Ground-state phase diagram of the Ising model on the square bilayer

The infinite square bilayer consists of the integer points (x, y, z) with z = 0 or 1, with metric R² = x² + y² + z². Each site has a spin σ = ±1, and H = Σ J σᵢσⱼ, counting each pair once, with couplings labelled by symmetry class.

class | R² | example | pairs per site
1 | 1 | (0,0,0) to (1,0,0), Δz = 0 | 2
1′ | 1 | (0,0,0) to (0,0,1), Δz = ±1 | 1/2
2′ | 2 | (0,0,0) to (1,1,0), Δz = 0 | 2
5 | 5 | (0,0,0) to (2,1,0), Δz = 0 | 4

Bound the ground-state energy per site, E₀, for all real J₁, J₁′, J₂′ and J₅.

With spatial averages C = ⟨σᵢσⱼ⟩, the energy per site is E = 2J₁C₁ + (1/2)J₁′C₁′ + 2J₂′C₂′ + 4J₅C₅. An inequality that holds in every state of a small cluster can be averaged over all the cluster's symmetry images. That makes it a linear constraint on these moments in any configuration, periodic or not. Below, a, b, c, … are the values on a cluster's sites, in order, and brackets give the classes of their pairs.

On the right triangle a (0,0,0), b (1,0,0), c (0,1,0) [ab, ac in class 1; bc in 2′], ⟨(b+c−a)²⟩ = 3 − 4C₁ + 2C₂′ ≥ 1, as the sum is odd, so L₁ = 1 − 2C₁ + C₂′ ≥ 0.
On the triangle a (0,0,0), b (1,0,0), c (2,1,0) [ab in 1; bc in 2′; ac in 5], (a−b+c)² ≥ 1 gives L₂ = 1 − C₁ − C₂′ + C₅ ≥ 0.
On (0,0,0), (2,1,0), (1,2,0) [bc in 2′; ab, ac in 5], (b+c−a)² ≥ 1 gives L₃ = 1 + C₂′ − 2C₅ ≥ 0.
On the sites of L₃, (a+b+c)² ≥ 1 gives L₄ = 1 + C₂′ + 2C₅ ≥ 0.
On the sites of L₂, (a+b−c)² ≥ 1 gives L₅ = 1 + C₁ − C₂′ − C₅ ≥ 0.
On the sites of L₁, (a+b+c)² ≥ 1 gives L₆ = 1 + 2C₁ + C₂′ ≥ 0.

These, with the obvious 1 + C₁′ ≥ 0 and 1 − C₁′ ≥ 0, enclose a polytope with 10 vertices. As E is linear, its least value at a vertex bounds E₀ from below.

vertex | k with Lₖ = 0 | C₁ | C₁′ | C₂′ | C₅ | E
I | 1, 2, 3, 5 | 1 | 1 | 1 | 1 | (4J₁ + J₁′ + 4J₂′ + 8J₅)/2
II | 1, 2, 3, 5 | 1 | −1 | 1 | 1 | (4J₁ − J₁′ + 4J₂′ + 8J₅)/2
III | 1, 3, 4, 6 | 0 | 1 | −1 | 0 | (J₁′ − 4J₂′)/2
IV | 1, 3, 4, 6 | 0 | −1 | −1 | 0 | (−J₁′ − 4J₂′)/2
V | 2, 4, 5, 6 | −1 | 1 | 1 | −1 | (J₁′ + 4J₂′ − 4J₁ − 8J₅)/2
VI | 2, 4, 5, 6 | −1 | −1 | 1 | −1 | (4J₂′ − 4J₁ − J₁′ − 8J₅)/2
VII | 1, 2, 4 | 1/2 | 1 | 0 | −1/2 | (2J₁ + J₁′ − 4J₅)/2
VIII | 1, 2, 4 | 1/2 | −1 | 0 | −1/2 | (2J₁ − J₁′ − 4J₅)/2
IX | 3, 5, 6 | −1/2 | 1 | 0 | 1/2 | (J₁′ + 4J₅ − 2J₁)/2
X | 3, 5, 6 | −1/2 | −1 | 0 | 1/2 | (4J₅ − 2J₁ − J₁′)/2

Periodic structures realize these:
I: σ = +1 everywhere.
II: σ = −1 only where z ≡ 1 mod 2 (2-site cell).
III: σ = −1 only where y ≡ 0 mod 2 (4-site cell).
IV: σ = −1 only where y + z ≡ 0 mod 2 (4-site cell).
V: σ = −1 only where x + y ≡ 0 mod 2 (4-site cell).
VI: σ = −1 only where x + y + z ≡ 0 mod 2 (4-site cell).
VII: σ = −1 only where y ≡ 0, 1 mod 4 (8-site cell).
VIII: σ = −1 only where y + 2z ≡ 0, 1 mod 4 (8-site cell).
IX: σ = −1 only where 2x + y ≡ 0, 1 mod 4 (8-site cell).
X: σ = −1 only where 2x + y + 2z ≡ 0, 1 mod 4 (8-site cell).

As all 10 are realized, the bound is always exact. A realized vertex is a ground state wherever no adjacent vertex (in brackets) is lower, for example:
VIII: J₁ + 2J₂′ + 6J₅ ≥ 0 (II), 2J₅ ≥ J₁ + 2J₂′ (IV), 2J₂′ ≥ 3J₁ + 2J₅ (VI), J₁′ ≥ 0 (VII).
IX: 3J₁ + 2J₂′ + 2J₅ ≥ 0 (I), J₁ ≥ 2J₂′ + 2J₅ (III), 2J₂′ ≥ J₁ + 6J₅ (V), J₁′ ≤ 0 (X).
X: 3J₁ + 2J₂′ + 2J₅ ≥ 0 (II), J₁ ≥ 2J₂′ + 2J₅ (IV), 2J₂′ ≥ J₁ + 6J₅ (VI), J₁′ ≥ 0 (IX).

The last table starts from the box in which each moment has its own range, and admits the Lₖ by cluster size. It counts the region's vertices and those that a structure realizes. The searches whose results were kept took 0.4 s.

inequalities | vertices | realized | relative volume
none | 16 | 4 | 6.00
up to 3 sites | 10 | 10 | 1.00